Weighted Anderson clusters for a spin-(½, 3/2, ½) Heisenberg strip with three sites, one square and one pendant spin per cell

Each cell n ∈ ℤ has spins aₙ, bₙ and cₙ of lengths ½, 3/2 and ½ (ħ = 1), and

H = Σₙ [aₙ·bₙ + aₙ·cₙ + cₙ·aₙ₊₂ + cₙ·cₙ₊₁].

Bound the ground-state energy per cell, e, by sharing each coupling among its copies in a finite cluster, equally and then optimally.

Gaps and percentage ranges come from the printed, rounded bounds, and the ranges are rounded outwards (lower ends down, upper ends up).

If the translates of K add up to H, then e is at least K's lowest level. All bounds are verified and rounded outwards. On the consecutive sites c₁, a₂, b₂, c₂, a₃ (written c₁…a₃), equal shares give

K = a₂·b₂ + a₂·c₂ + c₁·a₃ + c₁·c₂.

The sectors of K begin at −2.143 for total spin ½ (4 multiplets), −2.441 for 3/2 (6), −1.048 for 5/2 (4) and 1.5 for 7/2 (1). So e ≥ −2.441.

On c₁…c₃, equal shares give

K = (1/2) (a₂·b₂ + a₃·b₃ + a₂·c₂ + a₃·c₃ + c₁·c₂ + c₂·c₃) + c₁·a₃.

The lowest sectors of K begin at −2.239 for total spin ½ (20 multiplets), −2.217 for 3/2 (29), −2.176 for 5/2 (26) and −1.689 for 7/2 (16). So e ≥ −2.239.

The lowest multiplet has ⟨a₂·b₂⟩ = −1.20 and ⟨a₃·b₃⟩ = −0.90; ⟨a₂·c₂⟩ = −0.243 and ⟨a₃·c₃⟩ = −0.292; ⟨c₁·c₂⟩ = −0.38 and ⟨c₂·c₃⟩ = −0.52. To first order, moving part of a positive coupling to a copy with a higher mean raises the level, though the joint optimum need not follow this for every copy. Optimizing and rounding gives

K = a₃·b₃ + 0.25 a₂·c₂ + 0.75 a₃·c₃ + c₁·a₃ + 0.5 c₁·c₂ + 0.5 c₂·c₃.

The lowest sectors of K begin at −2.161 for total spin ½, −2.161 for 3/2, −2.161 for 5/2 and −2.161 for 7/2. So e ≥ −2.161. These shares leave b₂ out altogether. This cluster's −2.160 in the table below uses the shares before rounding.

Matrix-product states of bond dimension χ give e ≤ −1.893 (χ = 2), −2.031 (χ = 4), −2.037 (χ = 8), −2.040 (χ = 16), −2.041 (χ = 32) and −2.042 (χ = 48). For 9 of the 15 clusters tried, picked by their results, the table has the lower bound with equal shares, that level's total spin, and the bound with optimized shares. A gap is the distance to −2.042 as a fraction of |e| ≈ 2.042.

cluster | spins | states | equal shares | total spin | gap | optimized | gap | time
c₁…a₃ | 5 | 64 | −2.441 | 3/2 | 20% | −2.441 | 20% | 0.01 s
c₁…b₃ | 6 | 256 | −2.351 | 0 | 15% | −2.351 | 15% | 0.01 s
a₁…a₃ | 7 | 512 | −2.402 | ½ | 18% | −2.395 | 17% | 0.03 s
c₁…c₃ | 7 | 512 | −2.239 | ½ | 9.6% | −2.160 | 5.8% | 0.07 s
b₁…b₃ | 7 | 1024 | −2.351 | 3/2 | 15% | −2.351 | 15% | 0.01 s
c₁…a₄ | 8 | 1024 | −2.183 | 1 | 6.9% | −2.136 | 4.6% | 0.08 s
c₁…b₄ | 9 | 4096 | −2.170 | ½ | 6.3% | −2.132 | 4.4% | 0.2 s
c₁…c₄ | 10 | 8192 | −2.151 | 1 | 5.3% | −2.111 | 3.4% | 0.8 s
c₁…a₅ | 11 | 16384 | −2.148 | 3/2 | 5.2% | −2.102 | 2.9% | 3 s

So −2.102 ≤ e ≤ −2.042. The lower bound comes from the row c₁…a₅, whose shares are listed below. Optimized, c₁…a₄ already beats the −2.148 of eleven spins with equal shares. The cluster a₁…a₃, which cuts c₋₁·a₁, c₀·a₂, c₀·c₁ on the left and a₃·b₃, a₃·c₃, c₂·a₄, c₂·c₃ on the right, leaves an optimized gap of 0.353, which is 3.0 times the 0.118 of c₁…c₃, which cuts a₁·c₁, c₀·a₂, c₀·c₁ on the left and c₂·a₄, c₃·a₅, c₃·c₄ on the right. On c₁…a₄ optimizing gains 0.047. With the rest kept equal, reweighting aₙ·bₙ alone recovers 44% of the unrounded gain; aₙ·cₙ alone, 13%; cₙ·aₙ₊₂ alone, 15%; cₙ·cₙ₊₁ alone, under 0.1% (separate gains need not add up).

On c₁…a₅, the rounded shares below, listed from left to right, prove e ≥ −2.102. At the optimum, some state of the lowest level gives all copies of a term one mean. The means are uncertified.

term | copies' means at equal shares | new shares | common mean at the optimum | trial state
aₙ·bₙ | −1.20, −1.13, −1.11 | 0.11, 0.21, 0.68 | −1.131 | −1.140
aₙ·cₙ | −0.24, −0.25, −0.32 | 0.3, 0.26, 0.44 | −0.280 | −0.268
cₙ·aₙ₊₂ | −0.30, −0.25, −0.47 | 0.17, 0.72, 0.11 | −0.291 | −0.268
cₙ·cₙ₊₁ | −0.49, −0.29, −0.39 | 0.31, 0.47, 0.22 | −0.400 | −0.366

The classical energy is −1.5, so fluctuations deepen it by 36.1 to 40.2%. Linear spin-wave theory gives −2.0108, above [−2.102, −2.042].

With coupling J on cₙ·cₙ₊₁, the cluster c₁…c₃ has these rounded best shares. The upper bounds use χ ≤ 16.

J | equal-share bound | shares of aₙ·bₙ | aₙ·cₙ | cₙ·cₙ₊₁ | e ≥ | e ≤
0.25 | −1.927 | 0, 1 | 0.1, 0.9 | 0.1, 0.15 | −1.844 | −1.789
0.5 | −2.024 | 0, 1 | 0.1, 0.9 | 0.3, 0.2 | −1.944 | −1.866
1.5 | −2.469 | 0, 1 | 0.25, 0.75 | 0.75, 0.75 | −2.391 | −2.229
2 | −2.705 | 0, 1 | 0.5, 0.5 | 1, 1 | −2.625 | −2.426